Ising model on the bcc lattice, with J₁, J₂, J₄, J₅, J₆ and J₇

The infinite bcc lattice consists of the integer points (x, y, z) with all three coordinates even or all odd, with metric R² = x² + y² + z². Each site has a spin σ = ±1, and H = Σ J σᵢσⱼ, counting each pair once, with couplings labelled by symmetry class.

class | R² | example | pairs per site
1 | 3 | (0,0,0) to (1,1,1) | 4
2 | 4 | (0,0,0) to (2,0,0) | 3
4 | 11 | (0,0,0) to (3,1,1) | 12
5 | 12 | (0,0,0) to (2,2,2) | 4
6 | 16 | (0,0,0) to (4,0,0) | 3
7 | 19 | (0,0,0) to (3,3,1) | 12

Bound the ground-state energy per site, E₀, for (J₁, J₂, J₄, J₅, J₆, J₇) = (20, −6, −7, 6, 2, −1) and (12, 8, −13, 1, −6, 12).

With spatial averages C = ⟨σᵢσⱼ⟩, the energy per site is E = 4J₁C₁ + 3J₂C₂ + 12J₄C₄ + 4J₅C₅ + 3J₆C₆ + 12J₇C₇. An inequality that holds in every state of a small cluster can be averaged over all the cluster's symmetry images. That makes it a linear constraint on these moments in any configuration, periodic or not. Below, a, b, c, … are the values on a cluster's sites, in order, and brackets give the classes of their pairs. Each step adds a constraint that the last optimum violates, and minimizes E again. The steps were picked from a wider search, with the final certificate known.

For (20, −6, −7, 6, 2, −1), E = 80C₁ − 18C₂ − 84C₄ + 24C₅ + 6C₆ − 12C₇. Term by term, E ≥ −224 at the moments (C₁, C₂, C₄, C₅, C₆, C₇) = (−1, 1, 1, −1, −1, 1).
On the straight row a (0,0,0), b (1,1,1), c (2,2,2) [ab, bc in class 1; ac in 5], ⟨(a+b+c)²⟩ = 3 + 4C₁ + 2C₅ ≥ 1, as the sum is odd, so L₁ = 1 + 2C₁ + C₅ ≥ 0. It was −2 at the last optimum; now linear programming gives E ≥ −176 at (−1, 1, 1, 1, −1, 1).
On the triangle a (−2,0,0), b (0,0,0), c (1,1,1) [bc in 1; ab in 2; ac in 4], (b+c−a)² ≥ 1 gives L₂ = 1 + C₁ − C₂ − C₄ ≥ 0. It was −2; now E ≥ −140 at (−1, −1, 1, 1, −1, 1).
On (0,0,0), (0,2,0), (3,1,1) [ab in 2; ac, bc in 4], (a+b−c)² ≥ 1 gives L₃ = 1 + C₂ − 2C₄ ≥ 0. It was −2; now E ≥ −104 at (0, 1/3, 2/3, −1, −1, 1).
On (0,0,0), (4,0,0), (1,3,1) [ac in 4; ab in 6; bc in 7], (a+b−c)² ≥ 1 gives L₄ = 1 − C₄ + C₆ − C₇ ≥ 0. It was −5/3; now E ≥ −94 at (0, 1/3, 2/3, −1, 2/3, 1).
On (1,3,−1), (0,0,0), (3,1,1) [ab, bc in 4; ac in 5], (a−b+c)² ≥ 1 gives L₅ = 1 − 2C₄ + C₅ ≥ 0. It was −4/3; now E ≥ −91 at (−1/2, 0, 1/2, 0, 1/2, 1).
On (1,1,−1), (0,0,0), (3,3,1) [ab in 1; ac in 5; bc in 7], (a+b−c)² ≥ 1 gives L₆ = 1 + C₁ − C₅ − C₇ ≥ 0. It was −1/2; now E ≥ −88 at (−1/2, 0, 1/2, 0, 0, 1/2).
On a (1,1,−1), b (−2,0,0), c (0,0,0), d (1,−1,1), e (0,2,2) [ac, cd in 1; bc in 2; ad, ce in a further class 3, with R² = 8; ab, ae, bd, de in 4; be in 5], ⟨(a−b+c+d−e)²⟩ = 5 + 4C₁ − 2C₂ − 8C₄ + 2C₅ ≥ 1, so L₇ = 2 + 2C₁ − C₂ − 4C₄ + C₅ ≥ 0. It was −1; now E ≥ −656/9 at (−7/9, −1/3, 1/3, 5/9, −1, −1/3).
On a (0,0,0), b (2,2,0), c (1,−1,1), d (−1,1,1), e (0,0,2) [ac, ad, ce, de in 1; ae in 2; ab, cd in 3; bc, bd in 4; be in 5], ⟨(a−b+c+d+e)²⟩ = 5 + 8C₁ + 2C₂ − 4C₄ − 2C₅ ≥ 1, so L₈ = 2 + 4C₁ + C₂ − 2C₄ − C₅ ≥ 0. It was −8/3; now E ≥ −68 at (−1/2, 1/3, 1/6, 0, −1/3, 1/2).
On a (−2,0,0), b (2,0,0), c (1,3,1), d (0,2,2), e (−1,1,3), add these lines, whose means follow the arrows:
  cd + de → 2C₁
  −(ae + bc) → −2C₄
  ce − (ad + bd) → −C₅
  ab → C₆
  −(ac + be) → −2C₇
Over 2⁵ states the least sum is −2, so L₉ = 2 + 2C₁ − 2C₄ − C₅ + C₆ − 2C₇ ≥ 0. It was −2/3; now E ≥ −64 at (−1/2, 1/3, 1/6, 0, −1, −1/6).
The certificate is E + 64 = 14L₁ + 2L₂ + 17L₇ + L₈ + 6L₉, in which no term is negative. From above, a search of periodic cells suggests σ = −1 only where 3x − z ≡ 0, 2 mod 8 (4-site cell). Per cell 12 of 16, 4 of 12, 20 of 48, 8 of 16, 8 of 12 and 20 of 48 pairs are antiparallel, and the moments are (−1/2, 1/3, 1/6, 0, −1/3, 1/6), so E₀ = −64.
Relative to the ordering energy (a uniformly random configuration’s energy minus this one’s), 64, the gap went 250%, 175%, 119%, 63%, 47%, 42%, 38%, 14%, 6.3%, 0, and dropping one constraint reopens it to 44% (L₁), 2.1% (L₂), 21% (L₇), 6.3% (L₈) or 6.3% (L₉). The simpler choice of σ = −1 only where z ≡ 0 mod 3 (3-site cell, C11b order) has moments (−1/3, 5/9, 1/9, −1/3, 5/9, 5/9), so the certificate's nonzero terms are L₈ = 4/3 and L₉ = 8/9, and it lies 4/3 + 6·(8/9) = 20/3 above the lower bound.

For (12, 8, −13, 1, −6, 12), E = 48C₁ + 24C₂ − 156C₄ + 4C₅ − 18C₆ + 144C₇. With L₁ to L₉, E ≥ −254 at (0, 1/3, 2/3, 1, 1, −1).
On (0,0,0), (3,3,1), (0,0,2) [ac in 2; ab, bc in 7], (a+b+c)² ≥ 1 gives L₁₀ = 1 + C₂ + 2C₇ ≥ 0. It was −2/3; now E ≥ −242 at (1, 1, 1, 1, 1, −1).
On a (1,−1,−1), b (−1,1,−1), c (3,1,−1), d (1,3,−1), e (0,0,0), f (2,0,0), g (0,2,0), k (2,2,0), l (0,0,2), m (2,0,2), o (0,2,2), p (2,2,2), add:
  −(el + fm + go + kp) → −4C₂
  −(ag + ak + al + am + bf + bk + bl + bo + ce + cg + cm + cp + de + df + do + dp) → −16C₄
  ep + fo + gm + kl → 4C₅
  ao + ap + bm + bp + cl + co + dl + dm → 8C₇
  ab + ac + bd + cd − 2(lp + mo) → 0, in class 3
Over 2¹² states the least sum is −8, so L₁₁ = 2 − C₂ − 4C₄ + C₅ + 2C₇ ≥ 0. It was −4; now E ≥ −164 at (0, 0, 1/2, 1, 1, −1/2).
On a (−1,1,−1), b (1,1,−1), c (3,1,−1), d (0,0,0), e (2,0,0), f (0,2,0), g (2,2,0), k (1,1,1), l (0,0,2), m (0,2,2), add:
  ad + af + bd + bf + ce + cg + ek + gk + kl + km → 10C₁
  2lm + ab + df + eg − (bc + dl + fm) → 2C₂
  −(ae + ag + bl + bm + cd + cf) − 2(al + am) → −10C₄
  em + gl → 2C₅
  −2ac → −2C₆
  2(cl + cm) → 4C₇
  ck + el + gm − (ak + dm + fl) → 0, in class 3
Over 2¹⁰ states the least sum is −6, so L₁₂ = 3 + 5C₁ + C₂ − 5C₄ + C₅ − C₆ + 2C₇ ≥ 0. It was −1/2; now E ≥ −796/5 at (1/10, 0, 1/2, 1, 1, −1/2).
On the sites of L₁₁, add:
  ae + af + be + bg + cf + ck + dg + dk → 8C₁
  −(el + fm + go + kp) → −4C₂
  −(ag + ak + bf + bk + ce + cg + de + df) − 2(al + am + bl + bo + cm + cp + do + dp) → −24C₄
  ep + fo + gm + kl → 4C₅
  −4(ad + bc) → −8C₆
  3(ao + ap + bm + bp + cl + co + dl + dm) → 24C₇
  ab + ac + bd + cd − 2(lp + mo) → 0, in class 3
Over 2¹² states the least sum is −16, so L₁₃ = 4 + 2C₁ − C₂ − 6C₄ + C₅ − 2C₆ + 6C₇ ≥ 0. It was −14/5; now E ≥ −137 at (0, 0, 1/2, 1, −1/2, −1/2).
On a (1,−1,−1), b (1,1,−1), c (0,0,0), d (2,0,0), e (0,2,0), f (2,2,0), g (1,−1,1), k (−1,1,1), l (3,1,1), m (0,0,2), o (2,0,2), p (0,2,2), r (2,2,2), add:
  2(ck + dl + ek + fl + km + kp + lo + lr) + bc + bd + be + bf + cg + dg + gm + go → 24C₁
  8pr + ce + cm + df + do + ep + fr + mp + or − 8(ab + ag) → 0, in class 2
  −(bm + bo + eg + fg) − 2(cl + dk + el + fk + ko + kr + lm + lp) − 9(bp + br + gp + gr) → −56C₄
  −2(cr + dp + eo + fm) → −8C₅
  −4kl → −4C₆
  8(ap + ar) → 16C₇
  8bg − (cf + co + de + dm + er + fp + mr + op) → 0, in class 3
Over 2¹³ states the least sum is −28, so L₁₄ = 7 + 6C₁ − 14C₄ − 2C₅ − C₆ + 4C₇ ≥ 0. It was −7/2; now E ≥ −9122/77 at (−5/77, −19/77, 29/77, 1/77, −15/77, −29/77).
On a (0,0,0), b (2,0,0), c (0,2,0), d (2,2,0), e (−1,−1,1), f (1,−1,1), g (3,−1,1), k (−1,1,1), l (3,1,1), m (1,3,1), o (0,0,2), p (2,0,2), r (0,2,2), s (2,2,2), add:
  2(ck + dl + kr + ls) + ae + ak + bg + bl + eo + gp + ko + lp → 16C₁
  8(cr + ds) + 2(ao + bp) − 2(ek + gl) → 16C₂
  −(ag + al + be + bk + ep + go + kp + lo) − 2(am + bm + cl + dk + ks + lr + mo + mp) − 4(ce + cf + df + dg + er + fr + fs + gs) → −56C₄
  −4eg → −4C₆
  4(cg + de + es + gr) → 16C₇
Over 2¹⁴ states the least sum is −28, so L₁₅ = 7 + 4C₁ + 4C₂ − 14C₄ − C₆ + 4C₇ ≥ 0. It was −64/77; now E ≥ −30462/259 at (−43/259, −29/259, 83/259, 15/259, −97/259, −115/259).
The certificate is E + 30462/259 = (236/7)L₁₀ + (2154/259)L₁₁ + (68/259)L₁₂ + (1494/259)L₁₃ + (1340/259)L₁₄ + (38/37)L₁₅. Take σ = −1 only where x + y − z ≡ 0, 1, 3, 4, 6, 9, 12 mod 14 (14-site cell). Per cell 32 of 56, 24 of 42, 60 of 168, 28 of 56, 36 of 42 and 120 of 168 pairs are antiparallel, and the moments are (−1/7, −1/7, 2/7, 0, −5/7, −3/7), so −30462/259 ≤ E₀ ≤ −726/7. The gap, (2154/259)·(1/7) + (68/259)·(4/7) + (1494/259)·1 + (1340/259)·(8/7) + (38/37)·(6/7) = 3600/259, comes from L₁₁ = 1/7, L₁₂ = 4/7, L₁₃ = 1, L₁₄ = 8/7 and L₁₅ = 6/7. The search did not close it.
Relative to the ordering energy, 726/7, the gap went 145%, 133%, 58%, 53%, 32%, 14%, 13%, and dropping one constraint widens it to 55% (L₁₀), 26% (L₁₁), 14% (L₁₂), 31% (L₁₃), 28% (L₁₄) or 14% (L₁₅). The simpler choice of σ = +1 only where x + y + z ≡ 0 mod 3 (3-site cell) has moments (0, −1/3, 1/3, 0, −1/3, −1/3), so the certificate's nonzero terms are L₁₁ = 1/3, L₁₂ = 2/3, L₁₃ = 1 and L₁₄ = 4/3, and it lies (2154/259)·(1/3) + (68/259)·(2/3) + (1494/259)·1 + (1340/259)·(4/3) = 4044/259 above the lower bound.

The searches whose results were kept took 3 s.